Ground-state bootstrap of two coupled Kerr oscillators with three-photon driving

Bosonic modes a and b have, with no cut-off on the number of quanta,
  H = a†²a² − a†a + 0.25(a†³ + a³) + b†²b² − b†b + 0.25(b†³ + b³) − 0.25(a†²b + b†a²).
Bound its lowest eigenvalue E₀ on both sides.

Bounds, including derived ones, are rounded outwards (lower ones down, upper ones up). Widths, growth factors and percentages come from the printed numbers, and keep two significant digits.

H conserves a†a − b†b modulo 3. Means are taken in a ground state, averaged over all phase rotations that fix H and complex conjugation, so they are real. The equations of motion are
  [a, H] = 2a†a² + 0.75a†² − 0.5a†b − a
  [b, H] = 2b†b² − 0.25a² + 0.75b†² − b
Stationarity, ⟨[O, H]⟩ = 0, gives
  O = ab: 2⟨a†a²b⟩ + 2⟨b†ab²⟩ − 0.25⟨a³⟩ + 0.75⟨b†a²⟩ + 0.25⟨b†²a⟩ − 2⟨ab⟩ = 0
  O = a³: 6⟨a†a⁴⟩ + 2.25⟨a†²a²⟩ − 1.5⟨a†a²b⟩ + 3⟨a³⟩ + 4.5⟨a†a⟩ − 1.5⟨ab⟩ + 1.5 = 0
  O = b³: 6⟨b†b⁴⟩ − 0.75⟨a²b²⟩ + 2.25⟨b†²b²⟩ + 3⟨b³⟩ + 4.5⟨b†b⟩ + 1.5 = 0
  O = b†a²: 4⟨a†b†a³⟩ − 2⟨b†²a²b⟩ + 0.25⟨a†²a²⟩ + 1.5⟨a†a²b⟩ − 0.75⟨a²b²⟩ − ⟨a†b†ab⟩ + ⟨b†a²⟩ + 1.5⟨ab⟩ − 0.5⟨b†b⟩ = 0
No operator lowers the ground energy, so ⟨O†[H, O]⟩ ≥ 0:
  O = a: −2⟨a†²a²⟩ − 0.75⟨a³⟩ + 0.5⟨b†a²⟩ + ⟨a†a⟩ ≥ 0
  O = a†: 2⟨a†²a²⟩ + 0.75⟨a³⟩ − 0.5⟨b†a²⟩ + 3⟨a†a⟩ − 1 ≥ 0
  O = b: −2⟨b†²b²⟩ + 0.25⟨b†a²⟩ − 0.75⟨b³⟩ + ⟨b†b⟩ ≥ 0
  O = b†: 2⟨b†²b²⟩ − 0.25⟨b†a²⟩ + 0.75⟨b³⟩ + 3⟨b†b⟩ − 1 ≥ 0
  O = a†a: −2.25⟨a³⟩ + ⟨b†a²⟩ ≥ 0
  O = a†b: 2⟨a†²b†a²b⟩ − 2⟨a†b†²ab²⟩ + 0.25⟨a†b†a³⟩ + 0.75⟨b†a³b⟩ − 0.5⟨b†²a²b⟩ − 0.75⟨a†ab³⟩ + 4⟨a†b†ab⟩ − 2⟨b†²b²⟩ + 0.25⟨b†a²⟩ − 0.75⟨b³⟩ ≥ 0

For a short certificate, H equals −3.26 + Σ v†Gv, where the positive pivots of G's Gaussian elimination show that it is a sum of squares:
  v = (ab, b†b, a†a, 1), G = [0.00871, 0, −0.0567, 0.1031; 0, 0.599, −0.00762, −0.946; −0.0567, −0.00762, 0.437, −0.780265; 0.1031, −0.946, −0.780265, 2.99], pivots ≈ 0.0087, 0.60, 0.068, 0.059
    v†Gv = 0.437a†²a² − 0.0567(a†²b†a + a†a²b) − 0.00653a†b†ab + 0.599b†²b² − 1.12353a†a + 0.1031(a†b† + ab) − 1.293b†b + 2.99
  v = (a², b†a, b, a†), G = [0.563, 0.0567, −0.275, 0.25; 0.0567, 0.00653, −0.028, 0.025; −0.275, −0.028, 0.136, −0.121; 0.25, 0.025, −0.121, 0.113], pivots ≈ 0.56, 8.2×10⁻⁴, 0.0016, 0.0012
    v†Gv = 0.563a†²a² + 0.0567(a†²b†a + a†a²b) + 0.00653a†b†ab + 0.25(a†³ + a³) − 0.25(a†²b + b†a²) − 0.028(a†b² + b†²a) + 0.11953a†a − 0.121(a†b† + ab) + 0.136b†b + 0.113
  v = (b², a, b†), G = [0.401, 0.028, 0.25; 0.028, 0.004, 0.0179; 0.25, 0.0179, 0.157], pivots ≈ 0.40, 0.0020, 0.0010
    v†Gv = 0.401b†²b² + 0.028(a†b² + b†²a) + 0.25(b†³ + b³) + 0.004a†a + 0.0179(a†b† + ab) + 0.157b†b + 0.157
So E₀ ≥ −3.26. With squares only, the optimum has ⟨(b†b − 1)(b†b − 2)⟩ = −0.22, which no whole number of quanta allows. Imposing the sign of such products, near the mean numbers that diagonalization gives for the Kerr modes and their total, closes 19% of its distance from the best upper bound found below.

By themselves, squares O†O with O above degree 2 add nothing, since their leading terms can't cancel. They count in the rows that impose both ⟨O†O⟩ ≥ 0 and ⟨O†[H, O]⟩ ≥ 0, which do not use the products. The table has the least and greatest ⟨H⟩ that the constraints allow, for all O up to a degree, from exactly checked semidefinite duals. The width between them is relative to 1.11, the best upper bound's gain over the best coherent state, whose energy is about −1.332.

constraints | free moments | lower | upper | width | seconds
squares only | 13 | −3.140 | none | — | 0.03
squares and such products | 13 | −3.007 | none | — | 0.08
both, degree 2 | 22 | −3.140 | −0.376 | 2.5 | 0.09
both, degree 3 | 53 | −2.499 | −0.801 | 1.5 | 0.4
both, degree 4 | 97 | −2.44426 | −1.656 | 0.71 | 3
both, degree 5 | 147 | −2.44388890 | −2.443830 | 5.3×10⁻⁵ | 18
both, degree 6 | 229 | −2.44388889 | −2.44388888 | 9.0×10⁻⁹ | 180

A trial state with 30 oscillator states a mode gives E₀ ≤ −2.44388888. With constraints left out at degree 4, each bound's distance from the opposite end of the best interval, [−2.44388889, −2.44388888], grows by the factor in brackets:

restriction | lower | upper
O above degree 2 only annihilates | −2.925 (×1300) | −0.556 (×2.4)
O above degree 2 has at most one creation operator | −2.746 (×810) | −1.130 (×1.7)
no O above degree 2 mixes modes | −2.491 (×130) | −1.237 (×1.5)
⟨O†[H, O]⟩ ≥ 0 only to degree 3, stationarity kept | −2.44436 (×1.3) | −1.441 (×1.3)
⟨O†O⟩ only to degree 3 | −2.491 (×130) | −1.237 (×1.5)

With ⟨H⟩ at most the trial state's energy, the constraints bound other means, beside uncertified values.

mean of | certified at degree 4 | an optimum with squares only
a†a | [1.1142, 1.1170] | 1.70
b†b | [1.0534, 1.0561] | 1.60
a†²a² | [0.4202, 0.4238] | 1.21
a†b† + ab | [−0.5084, −0.5030] | −0.91
a†b†ab | [1.1533, 1.1583] | 2.74

The best coherent state, rounded to a = 0.6 + 0.8i and b = 0.4 + 0.9i, gives E₀ ≤ −1.327. On the Fock states |1, 1⟩, |1, 4⟩, |2, 2⟩, |3, 0⟩, |4, 1⟩,
  H = [−2, 0.5√6, 0, −0.25√6, 0.5√6; 0.5√6, 7, 0, 0, 0; 0, 0, 0, 0, −0.5√6; −0.25√6, 0, 0, 3, 0; 0.5√6, 0, −0.5√6, 0, 7],
and the vector (1, −0.13, −0.07, 0.11, −0.14) gives E₀ ≤ −2.399. The ratio ⟨a†²a²⟩/⟨a†a⟩² is in [0.3367, 0.3414], so the number distribution is narrower than Poisson's. The covariance of a†a and b†b is negative, in [−0.027, −0.015].